Replacing the long-range repulsion in a C₈H₈ hydrocarbon with one triangle by a short-range lower bound

The molecule is C₈H₈, with the SMILES C=CC(=C)C=C1C=C1. Its eight carbons, numbered in that order, have one π orbital each, and the eight bonds are 1–2–3–4, 5–6–7–8, 3–5 and 6–8. The Hamiltonian is H = −t Σ hᵢⱼ + U Σ nᵢ↑nᵢ↓ + Σ Vᵢⱼ(nᵢ − 1)(nⱼ − 1), where hᵢⱼ = Σσ (c†ᵢσ cⱼσ + h.c.) hops along a bond. Here t = 2.4 eV and U = 11.13 eV. The geometry is idealized as flat, with bonds of 1.4 Å, regular rings, radial bonds from the rings and 120° angles in the chains; 1–2–3–5, 2–3–5–6 and 3–5–6–8 are trans. The last sum has each pair of atoms once. At r Å apart, Vᵢⱼ is the Mataga–Nishimoto form U/(1 + Ur/14.4) rounded to 0.01 eV, which at the shortest distances gives 5.35 eV at 1.40 Å, 3.87 eV at 2.425 Å and 3.60 eV at 2.705 Å.

E₀ is the lowest energy of this finite Pariser–Parr–Pople model with eight π electrons. How much of the repulsion can a short-range model keep, while staying below it as an operator?

Bounds are rounded outwards (lower ones down, upper ones up), and the uniform repulsion W is rounded down. Errors come from the printed numbers.

Up to one-body terms the repulsion is ½Σᵢⱼ Vᵢⱼnᵢnⱼ, with Vᵢᵢ = U. Its rows are:
atom 1: 11.13, 5.35, 3.87, 3.52, 2.88, 2.34, 2.06, 1.91
atom 2: 5.35, 11.13, 5.35, 3.87, 3.87, 2.88, 2.39, 2.26
atom 3: 3.87, 5.35, 11.13, 5.35, 5.35, 3.87, 3.10, 2.81
atom 4: 3.52, 3.87, 5.35, 11.13, 3.87, 3.52, 3.25, 2.68
atom 5: 2.88, 3.87, 5.35, 3.87, 11.13, 5.35, 3.60, 3.60
atom 6: 2.34, 2.88, 3.87, 3.52, 5.35, 11.13, 5.35, 5.35
atom 7: 2.06, 2.39, 3.10, 3.25, 3.60, 5.35, 11.13, 5.35
atom 8: 1.91, 2.26, 2.81, 2.68, 3.60, 5.35, 5.35, 11.13

Put xᵢ = nᵢ − ρᵢ, with ρ = (1.01, 1, 1, 1.03, 1.11, 1.02, 0.91, 0.92) rounded from the density of H's numerical ground state, so that Σxᵢ = 0; all eigenvalues below are on such neutral vectors. If V − W is positive semidefinite on them, dropping ½x·(V − W)x can only lower the energy. This is Onsager's argument, and it leaves the repulsion W and a one-body potential. The simpler model's ground state, tried in the full H, also gives an upper bound. A uniform on-site W can be as large as V's least eigenvalue, 4.710 eV, whose charge pattern is (0.19, −0.35, 0.65, −0.27, −0.45, 0.37, −0.08, −0.06). With W = 4.71 eV, the dropped term's mean in H's numerical ground state is spread over V's eigenvectors as follows.

eigenvalue v | ⟨x²⟩ along it | ½(v − 4.71)⟨x²⟩
4.710 | 0.5431 | 0.000
5.093 | 0.4665 | 0.089
5.721 | 0.5014 | 0.253
5.980 | 0.3874 | 0.246
7.471 | 0.2277 | 0.314
8.722 | 0.1392 | 0.279
13.976 | 0.0545 | 0.252

A small semidefinite program then chooses, for each of three ranges, a W that is positive semidefinite on neutral vectors and makes that mean nearly least, and V − W ⪰ 0 is checked exactly after rounding. The table has each entry where some W isn't 0.

atom or pair | V | W on-site | W up to one bond | W up to two bonds
1 | 11.13 | 5.19 | 7.84 | 8.32
2 | 11.13 | 5.35 | 6.87 | 7.42
3 | 11.13 | 3.44 | 5.75 | 6.33
4 | 11.13 | 6.20 | 6.41 | 6.16
5 | 11.13 | 5.59 | 5.84 | 7.89
6 | 11.13 | 4.45 | 7.38 | 8.88
7 | 11.13 | 5.54 | 7.75 | 9.41
8 | 11.13 | 5.76 | 8.04 | 10.09
1–2 | 5.35 | 0 | 1.85 | 2.18
2–3 | 5.35 | 0 | 0.82 | 1.15
3–4 | 5.35 | 0 | 0.59 | 0.61
3–5 | 5.35 | 0 | 0.76 | 1.35
5–6 | 5.35 | 0 | 1.09 | 2.62
6–7 | 5.35 | 0 | 2.11 | 3.53
6–8 | 5.35 | 0 | 2.26 | 3.89
7–8 | 5.35 | 0 | 2.29 | 4.13
1–3 | 3.87 | 0 | 0 | 0.18
2–4 | 3.87 | 0 | 0 | −0.13
2–5 | 3.87 | 0 | 0 | 0.48
3–6 | 3.87 | 0 | 0 | 0.37
4–5 | 3.87 | 0 | 0 | −0.13
5–7 | 3.60 | 0 | 0 | 1.26
5–8 | 3.60 | 0 | 0 | 1.60

Each interacting model's energy is certified by Cholesky factorization in every spin sector, in about 6.8 s. The best determinant found, which breaks spin symmetry with |n↑ − n↓| up to 0.73, gives −11.941 eV, which is 2.042 eV above the last row's upper bound. Errors are measured from that bound, as shares of this correlation energy.

W | largest eigenvalue of V − W | dropped term's mean in H's state | Σ⟨nᵢ↑nᵢ↓⟩ in the simpler model | E₀ ≥ | E₀ ≤ | lower bound's error
none (Hartree) | 13.98 | 6.898 | 2.04 | −23.425 | −11.293 | 462%
uniform on-site | 9.27 | 1.433 | 1.36 | −15.591 | −13.778 | 79%
on-site | 8.80 | 0.951 | 1.29 | −15.048 | −13.844 | 52%
up to one bond | 3.43 | 0.384 | 1.22 | −14.384 | −13.965 | 20%
up to two bonds | 0.62 | 0.125 | 1.19 | −14.111 | −13.981 | 6.3%
all of V | 0.00 | 0.000 | 1.17 | −13.984 | −13.983 | –

Cutting V off in the fluctuations x, while keeping the one-body potential, isn't safe. Taking U alone or U and the bonds' Vᵢⱼ as W leaves least eigenvalues of −6.42 and −8.31 eV in V − W, and gives energies of about −9.415 and −13.900 eV, both above E₀.